Order of two Bloch levels at A in a hexagonal lattice with space group P312

A particle in the infinite continuum has H = −∇² + V, with

V = −0.3 C₁ − 0.2 C₂ − 0.05 C₃
C₁ = cos z
C₂ = sin x − sin y − sin(x − y)
C₃ = cos(2x − y + z) + cos(x − 2y − z) + cos(x + y − z)

The coordinates are the phases bᵢ·r of the cell's reciprocal basis, so ∇² = ∂x² + ∂x∂y + ∂y² + 0.25∂z², with energies in units of ħ²b₁²/2m. Reciprocal vectors G = (h, j, l) have integer entries, and |G|² = h² + hj + j² + 0.25l².

At Bloch vector k = (0, 0, 1/2), sector A is even under (x, y, z) → (−x + y, −x, z) and (−x + y, y, −z). Sector B is even under (−x + y, −x, z), and odd under (−y, −x, −z). Bound their lowest levels, E_A and E_B, and Δ = E_B − E_A.

Bounds are rounded outwards (lower ones down, upper ones up), and each term in a sum's upper bound is rounded up. Percentages and bounds on Δ come from the printed numbers.

Term by term V ≥ −(0.3×1 + 0.2×3 + 0.05×3) = −1.05, and subdividing the cell proves V ≥ v = −0.97.

Sector A has symmetrized waves of kinetic energy 0.0625, 0.5625, 1.0625, …, of which five are needed.

function | kinetic energy t | mean square
f₁ = cos(z/2) | 0.0625 | 1/2
f₂ = cos(3z/2) | 0.5625 | 1/2
f₃ = [sin x − sin y − sin(x − y)] cos(z/2) | 1.0625 | 3/4
f₄ = cos(2x − y + z/2) + cos(x − 2y − z/2) + cos(x + y − z/2) | 3.0625 | 3/2
f₅ = cos(2x − y + 3z/2) + cos(x − 2y − 3z/2) + cos(x + y − 3z/2) | 3.5625 | 3/2

C₁f₁ = (1/2) f₁ + (1/2) f₂
C₂f₁ = f₃
C₃f₁ = (1/2) f₄ + (1/2) f₅
Vf₁ = −0.15 f₁ − 0.15 f₂ − 0.2 f₃ − 0.025 f₄ − 0.025 f₅

So f₁ has energy θ = 0.0625 − 0.15 = −0.0875, and squared couplings (after normalization) w₂ = 0.15² = 0.0225, w₃ = 0.2²×(3/2) = 0.06, w₄ = 0.025²×3 = 0.001875 and w₅ = 0.025²×3 = 0.001875. Orthogonal to f₁, H ≥ t + v ≥ 0.5625 − 0.97 = −0.4075. By the Schur complement, any E below −0.4075 with Σ w/(t + v − E) ≤ θ − E is a lower bound. At E = −0.49 the sum is 0.0225/0.0825 + 0.06/0.5825 + 0.001875/2.5825 + 0.001875/3.0825 ≤ 0.273 + 0.104 + 0.001 + 0.001 = 0.379, and θ − E = 0.4025, so E_A ≥ −0.49. Temple's inequality gives nothing from f₁, since −0.4075, the bound on the sector's second level, doesn't exceed θ. V averages −0.175 in f₃, so f₁ + u f₃ has energy (−0.0875 − 0.6 u + 1.33125 u²)/(1 + 1.5 u²), and u = 0.19 gives E_A ≤ −0.14.

Sector B starts at t = 0.0625, 0.5625, 1.0625, …, of which five are needed.

function | t | mean square
g₁ = sin(z/2) | 0.0625 | 1/2
g₂ = sin(3z/2) | 0.5625 | 1/2
g₃ = [sin x − sin y − sin(x − y)] sin(z/2) | 1.0625 | 3/4
g₄ = sin(2x − y + z/2) − sin(x − 2y − z/2) − sin(x + y − z/2) | 3.0625 | 3/2
g₅ = sin(2x − y + 3z/2) − sin(x − 2y − 3z/2) − sin(x + y − 3z/2) | 3.5625 | 3/2

C₁g₁ = −(1/2) g₁ + (1/2) g₂
C₂g₁ = g₃
C₃g₁ = −(1/2) g₄ + (1/2) g₅
Vg₁ = 0.15 g₁ − 0.15 g₂ − 0.2 g₃ + 0.025 g₄ − 0.025 g₅

Here θ = 0.0625 + 0.15 = 0.2125, and w₂ = 0.15² = 0.0225, w₃ = 0.2²×(3/2) = 0.06, w₄ = 0.025²×3 = 0.001875 and w₅ = 0.025²×3 = 0.001875. E must stay below 0.5625 − 0.97 = −0.4075. At E = −0.45 the sum is 0.0225/0.0425 + 0.06/0.5425 + 0.001875/2.5425 + 0.001875/3.0425 ≤ 0.530 + 0.111 + 0.001 + 0.001 = 0.643, and θ − E = 0.6625, so E_B ≥ −0.45. Temple fails, as −0.4075 ≤ θ. V averages 0.175 in g₃, so g₁ + u g₃ has energy (0.2125 − 0.6 u + 1.85625 u²)/(1 + 1.5 u²), and u = 0.19 gives E_B ≤ 0.16.

So far −0.31 ≤ Δ ≤ 0.65, which leaves the order open. Now let P project on a sector's n functions of least kinetic energy, listed above or not. Ritz's upper bound ignores the rest. Schur's lower bound keeps the couplings to them, but lowers V to −0.97 among them. Aronszajn's lowers W = V + 0.97 ≥ 0 to WP(PWP)⁻¹PW, and also bounds the second level, which Temple's inequality needs.

sector | n | Ritz (upper) | Schur | Aronszajn | Temple | (upper − best lower)/splitting | time
A | 1 | −0.08 | −0.49 | −0.45 | no bound | 132% | 4 ms
A | 4 | −0.176 | −0.194 | −0.191 | −0.210 | 5.4% | 4 ms
A | 9 | −0.1818 | −0.1864 | −0.1862 | −0.1974 | 1.6% | 5 ms
A | 22 | −0.185311 | −0.185345 | −0.185344 | −0.185614 | 0.012% | 5 ms
A | 52 | −0.18534064 | −0.18534090 | −0.18534089 | −0.18534424 | 8.9×10⁻⁵% | 11 ms
B | 1 | 0.22 | −0.45 | −0.43 | no bound | 232% | 4 ms
B | 4 | 0.109 | 0.067 | 0.076 | 0.044 | 12% | 4 ms
B | 9 | 0.0965 | 0.0939 | 0.0939 | 0.0828 | 0.93% | 5 ms
B | 22 | 0.094651 | 0.094625 | 0.094625 | 0.094312 | 0.0093% | 6 ms
B | 52 | 0.09462892 | 0.09462868 | 0.09462868 | 0.09462417 | 8.6×10⁻⁵% | 11 ms

Hence 0.27996932 ≤ Δ ≤ 0.27996981, and A is lower. Among all the levels at this k (uncertified), E_A is band 1 and E_B is band 2.

First-order perturbation theory gives Δ = 0.3. Second order gives −0.0875 − 0.0225/0.5 − 0.06/1 − 0.001875/3 − 0.001875/3.5 ≈ −0.1937 for A, which is provably too low, by about 3.0% of |Δ|. For B it gives 0.2125 − 0.0225/0.5 − 0.06/1 − 0.001875/3 − 0.001875/3.5 ≈ 0.1063, which is provably too high, by about 4.2% of |Δ|.

Against E_A ≈ −0.185341, at n = 9 the Ritz value, −0.181866, is 0.003475 too high and the Schur bound, −0.186303, is 0.000962 too low. The omitted part of the state has mean kinetic energy 3.2 and mean potential −0.32 (uncertified), where the bound assumes −0.97. Giving every omitted function the least of their kinetic energies, 3.0625, makes the Schur bound −0.186667, which multiplies its error by 1.4. Using the floor −1.05 instead makes the Schur bound −0.186457, which multiplies its error by 1.2.